N-representability conditions along a potential curve: starting from the out-of-plane π electrons of propadienone with its C1–C2 bond stretched to 1.50 Å

We compare three geometries.
A. Propadienone (C₃H₂O, SMILES C=C=C=O, with its heavy atoms numbered from the left), with its C1–C2 bond stretched from 1.31 to 1.50 Å. Bond lengths in Å: C3–O 1.17.
B. Propadienone, with its C1–C2 bond stretched from 1.31 to 2.05 Å. Bond lengths in Å: C2–C3 1.27; C3–O 1.17.
C. Propadienone, with its C1–C2 bond stretched from 1.31 to 2.95 Å. Bond lengths in Å: C2–C3 1.27; C3–O 1.17.

We keep 4 electrons in 4 atom-centred combinations of RHF/6-31G* orbitals, and freeze the other 24. They are 1 = p(C1), 2 = p(C2), 3 = p(C3), 4 = p(O).

H = Σ h_pq E_pq + ½ Σ (pq|rs)(E_pq E_rs − δ_qr E_ps), where E_pq = a_p†a_q + b_p†b_q, and a and b annihilate up and down electrons. Our bounds are for this finite model, defined by these rounded integrals, with h_pq = h_qp, (pq|rs) = (qp|rs) = (rs|pq) and all others zero. All energies are in millihartree. H leaves out the nuclear repulsion and the frozen electrons' energy, which change with the geometry, so only the gaps can be compared between geometries. Each integral is given at A/B/C.
h11 = −947/−834/−792, h22 = −1149/−1091/−963, h33 = −1315/−1315/−1262, h44 = −1528/−1541/−1524, h12 = −109/−42/−10, h13 = 21/13/8, h14 = −8/−5/−4, h23 = −151/−148/−152, h24 = 29/28/30, h34 = −179/−181/−183
(11|11) = 601/581/566, (11|22) = 313/245/177, (11|33) = 185/157/126, (11|44) = 134/119/100, (22|22) = 624/600/605, (22|33) = 344/343/344, (22|44) = 209/209/209, (33|33) = 666/664/660, (33|44) = 393/391/389, (44|44) = 826/821/823
(12|12) = 5/3/1, (23|23) = 5/6/6, (24|24) = 1/1/1, (34|34) = 7/7/6
(11|12) = −13/−14/−11, (11|13) = 1/−1/−2, (11|14) = 3/5/5, (11|23) = −4/−2/−1, (11|24) = 1/0/0, (11|34) = −3/−2/−2, (22|12) = −14/−13/−11, (22|13) = 1/2/3, (22|14) = −1/−2/−1, (22|23) = −6/−6/−6, (22|24) = 9/10/10, (22|34) = −9/−9/−9, (33|12) = −6/−4/−1, (33|13) = 1/−1/−3, (33|14) = −1/−1/−1, (33|23) = −10/−11/−12, (33|24) = −2/−1/−1, (33|34) = −4/−3/−2, (44|12) = −2/−1/1, (44|13) = −2/−3/−5, (44|14) = 5/6/8, (44|23) = −12/−13/−12, (44|24) = 8/10/9, (44|34) = −11/−8/−8
(12|23) = 0/0/1, (12|24) = −1/−1/0, (14|34) = 0/0/−1, (23|24) = −1/−1/−1, (23|34) = −1/−1/−1, (24|34) = −1/−1/−1

We want one set of conditions that bounds the energy E of the lowest singlet well at all three geometries. Which are needed where? The variational 2-RDM (two-electron reduced density matrix) lower bound, or bootstrap, is a semidefinite program. Its unknowns are the one- and two-body moments (expectation values), and it minimizes ⟨H⟩ under conditions that the true state meets. The moments that it finds, the minimizer, need not be those of any state. They can be taken real, and averaged over spin rotations. We start with the sum rules ⟨N⟩ = 4, ⟨E_pq N⟩ = 4⟨E_pq⟩ and ⟨S²⟩ = 0, and with ⟨O†O⟩ ≥ 0 for every O that removes two electrons (the P condition), adds two (Q) or moves one (G). At each step we try further conditions, going on to larger ones, up to a limit, if none gains much. We shortlist them by their results, and from that list keep the cheapest that lowers the largest gap at least half as much as the best.

For orbital 1, say, α1 = a1†a1, β1 = b1†b1, α1′ = 1 − α1, n1 = E11, m1 = 2 − n1, q1 = n1 − 1, S1 is its spin, and s1 projects on single occupation. Numbers are computed in floating point unless they are called proved. Proved bounds are rounded outwards. Unproved energies and gains can be off by 1 in their last digit, as we round them so that they add up. Working uses the printed numbers, an expectation value given without working uses the unrounded moments, and a 0 may be a small number rounded.

The upper bounds come from trial states. Their main configurations are given as the number of electrons in each orbital, with their weights rounded down.
At A, the lowest singlet eigenvector is at −3887.296, with 1111 35.8%, 1102 23.8%, 0211 7.0%, 0202 6.4%, 1012 6.1%, 1021 4.6%.
At B, the lowest singlet eigenvector is at −3751.371, with 1111 40.3%, 1102 26.5%, 1012 9.9%, 1021 8.3%, 0211 2.7%, 1120 2.7%.
At C, the lowest singlet eigenvector is at −3626.663, with 1111 40.3%, 1102 28.8%, 1012 14.6%, 1021 11.5%, 1120 2.5%, 1201 1.1%.

Step 1. P, Q and G leave gaps of 2.019, 2.216 and 1.360.

We look at A. We show a few of the moments, rounded, in units of 10⁻⁴. We mostly pick ones that differ a lot from the trial state's, or that a test below depends on.
moment | meaning | trial state | minimizer
s3 | p(C3) singly occupied | 5662 | 5741
q2q4 | excess electrons in p(C2) times excess electrons in p(O) | −225 | −108
S1·S3 | spin correlation of p(C1) and p(C3) | 32 | 75
S2·S3 | spin correlation of p(C2) and p(C3) | −840 | −918
E32 | an electron from p(C2) to p(C3) | 4104 | 4121
E42 | an electron from p(C2) to p(O) | −962 | −973
E43m3 | an electron from p(C3) to p(O), times holes in p(C3) | 5510 | 5481
Against the trial state, the minimizer changes the terms of H that move no electrons by −3.19. Among the others, it saves most on moving an electron from p(C2) to p(C3) (−0.59), then an electron from p(C2) to p(O) (−0.24).

To find the numbered tests, we scan thousands of simple inequalities at the minimizer, and pick a few that it breaks, favouring short ones with a large estimated gain.

Erdahl's T1 condition is ⟨O†O + OO†⟩ ≥ 0 for any sum O of products of three annihilators. The three-body terms cancel.
(1) This tests the amplitude for moving an electron from p(C3) to p(O) with the T1 operators u = a3b3a4, v = a3a4b4 and w = a2a3b3, writing (u,v) for ⟨u†v + vu†⟩.
(u,u) = ⟨α3β3α4 + α3′β3′α4′⟩ = ⟨1 − α3 − β3 − α4 + α3β3 + α3α4 + β3α4⟩ = 354
(v,v) = ⟨α3α4β4 + α3′α4′β4′⟩ = ⟨1 − α3 − α4 − β4 + α3α4 + α3β4 + α4β4⟩ = 465
(w,w) = ⟨α2α3β3 + α2′α3′β3′⟩ = ⟨1 − α2 − α3 − β3 + α2α3 + α2β3 + α3β3⟩ = 1621
(u,v) = ⟨b4†b3 − b4†b3α3 − b4†b3α4⟩ = −370
(u,w) = ⟨−a4†a2 + a4†a2α3 + a4†a2β3⟩ = −523
(v,w) = ⟨−a4†b4†b3a2⟩ = 202
For O = 12u + 8v + 3w, (O,O) = 144(354) + 64(465) + 9(1621) + 192(−370) + 72(−523) + 48(202) = −3675, which is impossible. The trial state gives 1518.

We look at B.
moment | meaning | trial state | minimizer
s3 | p(C3) singly occupied | 5643 | 5776
s4 | p(O) singly occupied | 5493 | 5555
S1·S3 | spin correlation of p(C1) and p(C3) | −19 | 11
S2·S3 | spin correlation of p(C2) and p(C3) | −1147 | −1238
E32 | an electron from p(C2) to p(C3) | 4804 | 4817
Against the trial state, the minimizer changes the terms of H that move no electrons by −2.79. Among the others, it saves most on moving an electron from p(C2) to p(C3) (−0.54), then an electron from p(C2) to p(O) (−0.33).

(2) This tests the amplitude for moving an electron from p(C3) to p(O) with the T1 operators u = a3a4b4, v = a3b3a4 and w = a2a3b4.
(u,u) = ⟨α3α4β4 + α3′α4′β4′⟩ = ⟨1 − α3 − α4 − β4 + α3α4 + α3β4 + α4β4⟩ = 616
(v,v) = ⟨α3β3α4 + α3′β3′α4′⟩ = ⟨1 − α3 − β3 − α4 + α3β3 + α3α4 + β3α4⟩ = 506
(w,w) = ⟨α2α3β4 + α2′α3′β4′⟩ = ⟨1 − α2 − α3 − β4 + α2α3 + α2β4 + α3β4⟩ = 1620
(u,v) = ⟨b4†b3 − b4†b3α3 − b4†b3α4⟩ = −522
(u,w) = ⟨a4†a2 − a4†a2α3 − a4†a2β4⟩ = 804
(v,w) = ⟨a4†b3†b4a2⟩ = −400
For O = 3u + 2v − w, (O,O) = 9(616) + 4(506) + 1620 + 12(−522) − 6(804) − 4(−400) = −300, which is impossible. The trial state gives 98.

We look at C.
moment | meaning | trial state | minimizer
s3 | p(C3) singly occupied | 5556 | 5702
S2·S3 | spin correlation of p(C2) and p(C3) | −1117 | −1196
E31 | an electron from p(C1) to p(C3) | 549 | 507
E32 | an electron from p(C2) to p(C3) | 5029 | 5038
E43m3 | an electron from p(C3) to p(O), times holes in p(C3) | 4708 | 4672
Against the trial state, the minimizer changes the terms of H that move no electrons by −1.89. Among the others, it saves most on moving an electron from p(C2) to p(C3) (−0.35), then an electron from p(C1) to p(C3) (−0.13), then an electron from p(C1) to p(O) (−0.12).

(3) This tests the amplitude for moving an electron from p(C3) to p(O) with the T1 operators u = a3b3a4, v = a3a4b4 and w = a2a3b3.
(u,u) = ⟨α3β3α4 + α3′β3′α4′⟩ = ⟨1 − α3 − β3 − α4 + α3β3 + α3α4 + β3α4⟩ = 603
(v,v) = ⟨α3α4β4 + α3′α4′β4′⟩ = ⟨1 − α3 − α4 − β4 + α3α4 + α3β4 + α4β4⟩ = 755
(w,w) = ⟨α2α3β3 + α2′α3′β3′⟩ = ⟨1 − α2 − α3 − β3 + α2α3 + α2β3 + α3β3⟩ = 1534
(u,v) = ⟨b4†b3 − b4†b3α3 − b4†b3α4⟩ = −650
(u,w) = ⟨−a4†a2 + a4†a2α3 + a4†a2β3⟩ = −544
(v,w) = ⟨−a4†b4†b3a2⟩ = 237
For O = 4u + 3v + w, (O,O) = 16(603) + 9(755) + 1534 + 24(−650) + 8(−544) + 6(237) = −553, which is impossible. The trial state gives 44.

Braces limit O to some orbitals. Doublet or quartet limits O to that spin. We can ask that a few orbitals have a positive reduced density matrix, with only the electron numbers and spins that the other orbitals can complete. Its higher moments are new unknowns, shared with any other condition on those orbitals.
A condition's cost is its number of Lagrange multipliers: one for an equation or inequality, and r(r + 1)/2 for each spin block with r rows, which makes 424 for P, Q and G. Its gain is the rise in the bound when we add it and solve again.
To search for good orbitals for a type of condition, we estimate the gains of many choices at one geometry, solve with up to three of the most promising, and list the best at that geometry. Other candidates may just take the orbitals of a numbered test. In all we solve with 9 conditions, and list 5.
condition | cost | gain at A | gain at B | gain at C | largest gap
(3) alone | 1 | 0.333 | 0.508 | 0.253 | 1.708
(1) with any coefficients | 6 | 0.439 | 0.534 | 0.257 | 1.682
quartet T1 | 10 | 0.000 | 0.000 | 0.000 | 2.216
density matrix of {1,2} | 15 | 0.037 | 0.000 | 0.000 | 2.216
T1 on {2,3,4} | 37 | 0.732 | 1.117 | 1.129 | 1.287
We keep (3) alone, and the gaps become 1.686, 1.708 and 1.107.

Step 2. The largest gap is at B.
moment | meaning | trial state | minimizer
q1q4 | excess electrons in p(C1) times excess electrons in p(O) | −411 | −522
S1·S3 | spin correlation of p(C1) and p(C3) | −19 | 42
S2·S3 | spin correlation of p(C2) and p(C3) | −1147 | −1249
E32 | an electron from p(C2) to p(C3) | 4804 | 4873
E41E34 | electrons from p(C1) to p(O) and from p(O) to p(C3) | −3012 | −3211

(4) This tests the amplitude for moving an electron from p(C1) to p(C3) with the T1 operators u = a1b1a4, v = b1a3a4 and w = a1b1a3.
(u,u) = ⟨α1β1α4 + α1′β1′α4′⟩ = ⟨1 − α1 − β1 − α4 + α1β1 + α1α4 + β1α4⟩ = 311
(v,v) = ⟨β1α3α4 + β1′α3′α4′⟩ = ⟨1 − β1 − α3 − α4 + β1α3 + β1α4 + α3α4⟩ = 1151
(w,w) = ⟨α1β1α3 + α1′β1′α3′⟩ = ⟨1 − α1 − β1 − α3 + α1β1 + α1α3 + β1α3⟩ = 651
(u,v) = ⟨a3†a1 − a3†a1β1 − a3†a1α4⟩ = −538
(u,w) = ⟨−a4†a3 + a4†a3α1 + a4†a3β1⟩ = −253
(v,w) = ⟨−a4†a1 + a4†a1β1 + a4†a1α3⟩ = 8
For O = 9u + 4v + 3w, (O,O) = 81(311) + 16(1151) + 9(651) + 72(−538) + 54(−253) + 24(8) = −2740, which is impossible. The trial state gives 1052. Mixing in 2740/3792 ≈ 72% of the trial state would repair it, so alone it can close at most that much of the gap.

T2 is like T1, but for products of a creator followed by two annihilators. Three sets in braces give the orbitals for each of O's three factors.
We solve with 12 conditions, and list 6.
condition | cost | gain at A | gain at B | gain at C | largest gap
(4) alone | 1 | 0.000 | 0.160 | 0.000 | 1.686
T1 on {1}{1,3}{3,4} | 16 | 0.197 | 0.234 | 0.082 | 1.489
T1 on {2,3,4} | 37 | 0.399 | 0.609 | 0.876 | 1.287
quartet T2 on {2,3,4}†{1,4}{2,4} | 45 | 0.770 | 0.858 | 0.766 | 0.916
T2 on {1,2}†{3}{2,4} | 46 | 0.035 | 0.073 | 0.028 | 1.651
T1 on {1}{2,4}{1,3,4} | 51 | 0.589 | 0.759 | 0.714 | 1.097
We keep T1 on {2,3,4}, and the gaps become 1.287, 1.099 and 0.231.

Step 3. The largest gap is at A.
moment | meaning | trial state | minimizer
q1q4 | excess electrons in p(C1) times excess electrons in p(O) | −712 | −800
S1·S3 | spin correlation of p(C1) and p(C3) | 32 | 97
S2·S3 | spin correlation of p(C2) and p(C3) | −840 | −918
E32 | an electron from p(C2) to p(C3) | 4104 | 4137
E42 | an electron from p(C2) to p(O) | −962 | −959

(5) This tests the amplitude for moving an electron from p(C1) to p(C3) with the T1 operators u = a1b1a4, v = a1b1a2 and w = b1a3a4.
(u,u) = ⟨α1β1α4 + α1′β1′α4′⟩ = ⟨1 − α1 − β1 − α4 + α1β1 + α1α4 + β1α4⟩ = 900
(v,v) = ⟨α1β1α2 + α1′β1′α2′⟩ = ⟨1 − α1 − β1 − α2 + α1β1 + α1α2 + β1α2⟩ = 249
(w,w) = ⟨β1α3α4 + β1′α3′α4′⟩ = ⟨1 − β1 − α3 − α4 + β1α3 + β1α4 + α3α4⟩ = 665
(u,v) = ⟨−a4†a2 + a4†a2α1 + a4†a2β1⟩ = 385
(u,w) = ⟨a3†a1 − a3†a1β1 − a3†a1α4⟩ = −710
(v,w) = ⟨−a3†a4†a2a1⟩ = −199
For O = 9u − 8v + 7w, (O,O) = 81(900) + 64(249) + 49(665) − 144(385) + 126(−710) − 112(−199) = −1191, which is impossible. The trial state gives 1699.

We solve with 9 conditions, and list 6.
condition | cost | gain at A | gain at B | gain at C | largest gap
quartet T1 | 10 | 0.000 | 0.000 | 0.000 | 1.287
T1 on {2}{1,2}{1,3} | 16 | 0.047 | 0.011 | 0.000 | 1.240
(5) for every choice of orbitals | 24 | 0.049 | 0.000 | 0.000 | 1.238
T1 on {1,2,3} | 37 | 0.159 | 0.055 | 0.004 | 1.128
T1 on {1,3,4} | 37 | 0.169 | 0.169 | 0.051 | 1.118
density matrix of {2,3,4} | 78 | 0.946 | 0.849 | 0.162 | 0.341
We keep the density matrix of {2,3,4}, and the gaps become 0.341, 0.250 and 0.069.

Step 4. The largest gap is at A.
moment | meaning | trial state | minimizer
S1·S3 | spin correlation of p(C1) and p(C3) | 32 | 52
S1·S4 | spin correlation of p(C1) and p(O) | −1044 | −1065
S2·S3 | spin correlation of p(C2) and p(C3) | −840 | −864
E31 | an electron from p(C1) to p(C3) | 1808 | 1793
E32 | an electron from p(C2) to p(C3) | 4104 | 4112

T2′ extends T2 by letting each of its two squares add its own single annihilators, on any of the same orbitals, to O.
We solve with 6 conditions, and list 3.
condition | cost | gain at A | gain at B | gain at C | largest gap
quartet T1 | 10 | 0.000 | 0.000 | 0.000 | 0.341
density matrix of {1,2,3} | 78 | 0.314 | 0.223 | 0.062 | 0.027
T2′ on {1}†{1,2}{2,3} | 97 | 0.000 | 0.006 | 0.002 | 0.341
We keep the density matrix of {1,2,3}, and the gaps become 0.027, 0.027 and 0.007.

The non-parallelity error, the largest gap less the smallest, has gone from 0.856 to 0.020. For comparison, P, Q and G would leave 0.018, 0.011 and 0.001 with all of T1 at a cost of 220, or 0.000, 0.000 and 0.000 with all of T2′ at a cost of 2928.

For the conditions that we kept, the Lagrange multipliers write H as a constant plus terms with nonnegative expectation values (a sum-of-squares certificate, too long to print). Rounding them and the trial states, checking in exact arithmetic and rounding the result outwards proves −3887.324 ≤ E(A) ≤ −3887.296, −3751.399 ≤ E(B) ≤ −3751.371 and −3626.670 ≤ E(C) ≤ −3626.662.
Evaluating the certificate in the trial state shows where the remaining gap at A is, rounded so as to add up: 0.004 in P, 0.010 in Q, 0.012 in G and 0.001 in the density matrix of {2,3,4}. The other conditions have under 0.001 each.